Classical Heisenberg spins on the quartz net, with J₁, J₂, J₃ and J₄′

The infinite quartz net has sites (1,0,0), (0,1,1), (1,1,2), repeated with periods (2,0,0), (0,2,0) and (0,0,3), with metric R² = 2x² + 2xy + 2y² + z². Each site has a classical unit vector S in three dimensions, and H = Σ J Sᵢ·Sⱼ, counting each pair once, with couplings labelled by symmetry class.

class | R² | example | pairs per site
1 | 3 | (1,0,0) to (0,1,1) | 2
2 | 6 | (1,0,0) to (1,1,2) | 2
3 | 7 | (−1,0,0) to (0,1,1) | 2
4′ | 8 | (−1,0,0) to (1,0,0), ends share no class-1 neighbours | 1

Bound the ground-state energy per site, E₀, for (J₁, J₂, J₃, J₄′) = (8, 7, 4, 4), (10, 5, −2, 5), (20, 11, 6, −4) and (6, 5, 4, 3).

Decimal bounds are rounded outwards (lower ones down, upper ones up). The field that saturates the spins is rounded up, and gaps come from the printed bounds.

The Luttinger–Tisza method relaxes |S| = 1 on every site to ⟨|S|²⟩ = 1 on average. The energy is then a quadratic form in Fourier modes, so E₀ ≥ min λ(k), where λ is the lowest eigenvalue of Λ = ½ Σ J e^(ik·r), summed over the separations r from one sublattice to another. Here k·r = ux + vy + wz, and the sublattices are those of (1,0,0), (0,1,1) and (1,1,2). The nonzero upper entries are
Λ₁₁ = J₄′ cos 2u
Λ₁₂ = (1/2)J₁(e^(i(u−v+w)) + e^(i(−u+v+w))) + (1/2)J₂(e^(i(u−v−2w)) + e^(i(−u+v−2w))) + (1/2)J₃(e^(i(u+v+w)) + e^(i(−u−v+w)))
Λ₁₃ = (1/2)J₁(e^(i(v−w)) + e^(i(−v−w))) + (1/2)J₂(e^(i(v+2w)) + e^(i(−v+2w))) + (1/2)J₃(e^(i(2u−v−w)) + e^(i(−2u+v−w)))
Λ₂₂ = J₄′ cos 2v
Λ₂₃ = (1/2)J₁(e^(i(u+w)) + e^(i(−u+w))) + (1/2)J₂(e^(i(u−2w)) + e^(i(−u−2w))) + (1/2)J₃(e^(i(u−2v+w)) + e^(i(−u+2v+w)))
Λ₃₃ = J₄′ cos(2u−2v)

Symmetric points of the zone, with some exact eigenvalues, are:
k₁ = (0°, 0°, 0°): J₄′ − J₁ − J₂ − J₃ (×2), 2J₁ + 2J₂ + 2J₃ + J₄′
k₂ = (0°, 0°, 60°): 2J₂ + J₄′ − 2J₁ − 2J₃, J₁ − J₂ + J₃ + J₄′ (×2)
k₃ = (90°, 0°, 0°): J₃ − J₁ − J₂ − J₄′, J₁ + J₂ − J₃ − J₄′, J₄′
k₄ = (−60°, 60°, 0°): (J₁ + J₂ − 2J₃ − J₄′)/2 (×2), (4J₃ − 2J₁ − 2J₂ − J₄′)/2
k₅ = (90°, 0°, 60°): J₁ − J₂ − J₃ − J₄′, J₂ + J₃ − J₁ − J₄′, J₄′
k₆ = (−60°, 60°, 60°): (2J₁ − 2J₂ − 4J₃ − J₄′)/2, (J₂ + 2J₃ − J₁ − J₄′)/2 (×2)

For (8, 7, 4, 4), in terms of each class's mean C = ⟨Sᵢ·Sⱼ⟩, the energy per site is E = 16C₁ + 14C₂ + 8C₃ + 4C₄′ ≥ −42. A squared sum of the spins a, b, c, … of a cluster is never negative, and averaging it over the cluster's symmetry images constrains these means. Brackets give the classes of its pairs. Elaborate squares can do better than simple ones, but are listed only where they match the best bound from λ.
On the right triangle a (1,0,0), b (0,1,1), c (1,1,2) [ab, bc in class 1; ac in 2], L₁ = ⟨|a + b + c|²⟩ = 3 + 4C₁ + 2C₂ ≥ 0.
On the tetrahedron a (−1,1,−1), b (−1,0,0), c (1,0,0), d (0,1,1) [ab, cd in 1; ad in 2; ac, bd in 3; bc in 4′], ⟨|a + b + c + d|²⟩ = 4 + 4C₁ + 2C₂ + 4C₃ + 2C₄′, so L₂ = 2 + 2C₁ + C₂ + 2C₃ + C₄′ ≥ 0. So E + 20 = 2L₁ + 4L₂ + 6(1 + C₂) ≥ 0.
In floating point, λ = −15, −6, −15, −9, −7, −9 at the symmetric points. The least found is −106/7, at k = (0°, 0°, 4.6°). A grid of N steps along each reciprocal period misses at most B(2π/N)²/8, where B sums bounds on Λ's second derivatives in those phases. With B = 619/18, the grids N = 8, 64, 8192 (refined only where needed, in interval arithmetic) have the least λ = −15, −15.1376, −15.14286, and so prove E₀ ≥ −17.7, −15.180, −15.1429, in 1 s.
Coplanar spins at azimuth k·r + φ on the site at r (one φ for each sublattice), with k = (0°, 0°, 4.6°), φ = (0°, −120°, 120°), all at polar angle 90° (as whenever none is given), have C = (−0.428935, −0.632029, −0.428935, 1) and E ≤ −15.1428. So −15.1429 ≤ E₀ ≤ −15.1428. Relative to the size of the upper bound, the gaps were 177% (bonds), 32% (squares) and 0.00066% (Luttinger–Tisza, all from the grid and rounding). The lower bound used only ⟨|S|²⟩ = 1, so it holds for every mode. The uniform mode has eigenvalue 42, so at magnetization M, E ≥ −15.1429 + 57.1429M², and a field h ≥ 114.29, which adds −hM, saturates the spins.

For (10, 5, −2, 5), E = 20C₁ + 10C₂ − 4C₃ + 5C₄′ ≥ −39.
On the tetrahedron a (−1,0,0), b (1,0,0), c (0,−1,1), d (0,1,1) [ac, bd in 1; ad, bc in 3; ab, cd in 4′], ⟨|c + d − a − b|²⟩ = 4 − 4C₁ − 4C₃ + 4C₄′, so L₃ = 1 − C₁ − C₃ + C₄′ ≥ 0.
On the tetrahedron a (0,−1,−2), b (0,1,−2), c (−1,0,0), d (1,0,0) [ac, bd in 2; ab, cd in 4′; ad, bc in a further class 6, with R² = 10], ⟨|a + b − c − d|²⟩ = 4 − 4C₂ + 4C₄′ − 4C₆, so 1 − C₂ + C₄′ − C₆ ≥ 0. On a (1,0,0), b (1,2,0), c (0,1,1), d (1,1,2), e (1,0,3), f (1,2,3) [ac, cd, de, df in 1; ad, bd, ce in 2; bc in 3; ab, ef in a further class 4, with R² = 8; ae, bf in a further class 5, with R² = 9; cf in 6; af, be in a further class 8, with R² = 17], ⟨|a − b + 2c + 2d + e + f|²⟩ = 12 + 20C₁ + 4C₂ − 4C₃ + 4C₆, so 3 + 5C₁ + C₂ − C₃ + C₆ ≥ 0. Adding these two cancels C₆ and leaves L₄ = 4 + 5C₁ − C₃ + C₄′ ≥ 0. So E + 22 = 5L₁ + (10/3)L₃ + (2/3)L₄ + (1 + C₄′) ≥ 0.
Here λ = −8, −1, −22, −43/2, −12, −7 at the symmetric points. The least found is −22, at k₃.
Coplanar spins with k = (120°, 60°, 0°), φ = (0°, 180°, 180°) have C = (−1/2, −1/2, 1, −1/2) and E = −43/2. Noncoplanar spins with periods (0,0,3), (4,0,0), (0,4,0), pointing along [−1,−1,0] at (1,0,0); [1,0,1] at (0,1,1); [1,1,0] at (3,0,0); [1,−1,0] at (1,2,0); [−1,0,1] at (2,1,1); [−1,0,−1] at (0,3,1); [0,1,−1] at (1,1,2); [−1,1,0] at (3,2,0); [1,0,−1] at (2,3,1); [0,−1,−1] at (3,1,2); [0,1,1] at (1,3,2); [0,−1,1] at (3,3,2), have C = (−1/2, −1/2, 1/2, −1) and E = −22. So E₀ = −22. The gaps were 77% (bonds) and 0 (squares).

For (20, 11, 6, −4), E = 40C₁ + 22C₂ + 12C₃ − 4C₄′ ≥ −78.
On (1,0,0), (0,1,1), (1,−1,2) [ab in 1; ac in 2; bc in 3], L₅ = ⟨|a + b + c|²⟩ = 3 + 2C₁ + 2C₂ + 2C₃ ≥ 0.
On the sites of L₁, ⟨|a + 2b + c|²⟩ = 6 + 8C₁ + 2C₂, so L₆ = 3 + 4C₁ + C₂ ≥ 0. So E + 43 = 3L₁ + 6L₅ + 4L₆ + 4(1 − C₄′) ≥ 0.
Here λ = −41, −34, −21, −17, −4, −1 at the symmetric points. The least found is −455/11, at k = (0°, 0°, 6.2°). With B = 973/18, the grids N = 8, 64, 8192 have the least λ = −41, −41.3605, −41.3636, and so prove E₀ ≥ −45.2, −41.426, −41.3637, in 0.2 s.
Coplanar spins with k = (0°, 0°, 6.2°), φ = (0°, 120°, −120°) have C = (−0.590606, −0.302370, −0.590606, 1) and E ≤ −41.3636. So −41.3637 ≤ E₀ ≤ −41.3636. The gaps were 89% (bonds), 4.0% (squares) and 0.00024% (Luttinger–Tisza, all from the grid and rounding).

For (6, 5, 4, 3), E = 12C₁ + 10C₂ + 8C₃ + 3C₄′ ≥ −33.
On the tetrahedron a (1,0,0), b (0,1,1), c (−1,1,2), d (1,0,3) [ab, bc in 1; bd in 2; cd in 3; ad in 5; ac in 6], ⟨|b + c + 3d − 2a|²⟩ = 15 − 2C₁ + 6C₂ + 6C₃ − 12C₅ − 4C₆ ≥ 0. On a (1,1,−1), b (1,0,0), c (1,2,0), d (0,1,1), e (2,1,1), f (1,1,2) [ab, ac, bd, ce, df, ef in 1; ad, ae, bf, cf in 2; be, cd in 3; bc, de in 4; af in 5], ⟨|a + b + c + d + e + f|²⟩ = 6 + 12C₁ + 8C₂ + 4C₃ + 4C₄ + 2C₅, so 3 + 6C₁ + 4C₂ + 2C₃ + 2C₄ + C₅ ≥ 0. On a (−1,0,0), b (1,0,0), c (0,−1,1), d (0,1,1), e (1,−1,2), f (−1,1,2) [ac, bd, ce, df in 1; af, be in 2; ad, bc, cf, de in 3; ab, cd, ef in 4′; ae, bf in 6], ⟨|a + b + c + d + e + f|²⟩ = 6 + 8C₁ + 4C₂ + 8C₃ + 6C₄′ + 4C₆, so 3 + 4C₁ + 2C₂ + 4C₃ + 3C₄′ + 2C₆ ≥ 0. On a (−1,0,0), b (1,0,0), c (−1,2,0), d (0,−1,1), e (0,1,1), f (1,−1,2), g (1,1,2) [ad, be, ce, df, eg in 1; bf, bg in 2; ae, bd, ef in 3; ac, bc, fg in 4; ab, de in 4′; af, cg in 6; cd, dg in a further class 7, with R² = 15; ag, cf in a further class 9, with R² = 18], ⟨|a + 2b − c + d + e + f + g|²⟩ = 10 + 8C₁ + 8C₂ + 8C₃ + 6C₄′ − 4C₄, so 5 + 4C₁ + 4C₂ + 4C₃ + 3C₄′ − 2C₄ ≥ 0. Adding these four with weights 1, 12, 2 and 12 cancels C₄, C₅ and C₆ and leaves L₇ = 117 + 126C₁ + 106C₂ + 86C₃ + 42C₄′ ≥ 0. So E + 12 = (3/43)L₁ + (4/43)L₇ + (39/43)(1 − C₄′) ≥ 0.
Here λ = −12, −7, −10, −9/2, −6, −17/2 at the symmetric points. The least found is −12, at k₁.
Coplanar spins with k = (0°, 0°, 0°), φ = (0°, −120°, 120°) have C = (−1/2, −1/2, −1/2, 1) and E = −12. So E₀ = −12. The gaps were 175% (bonds) and 0 (squares).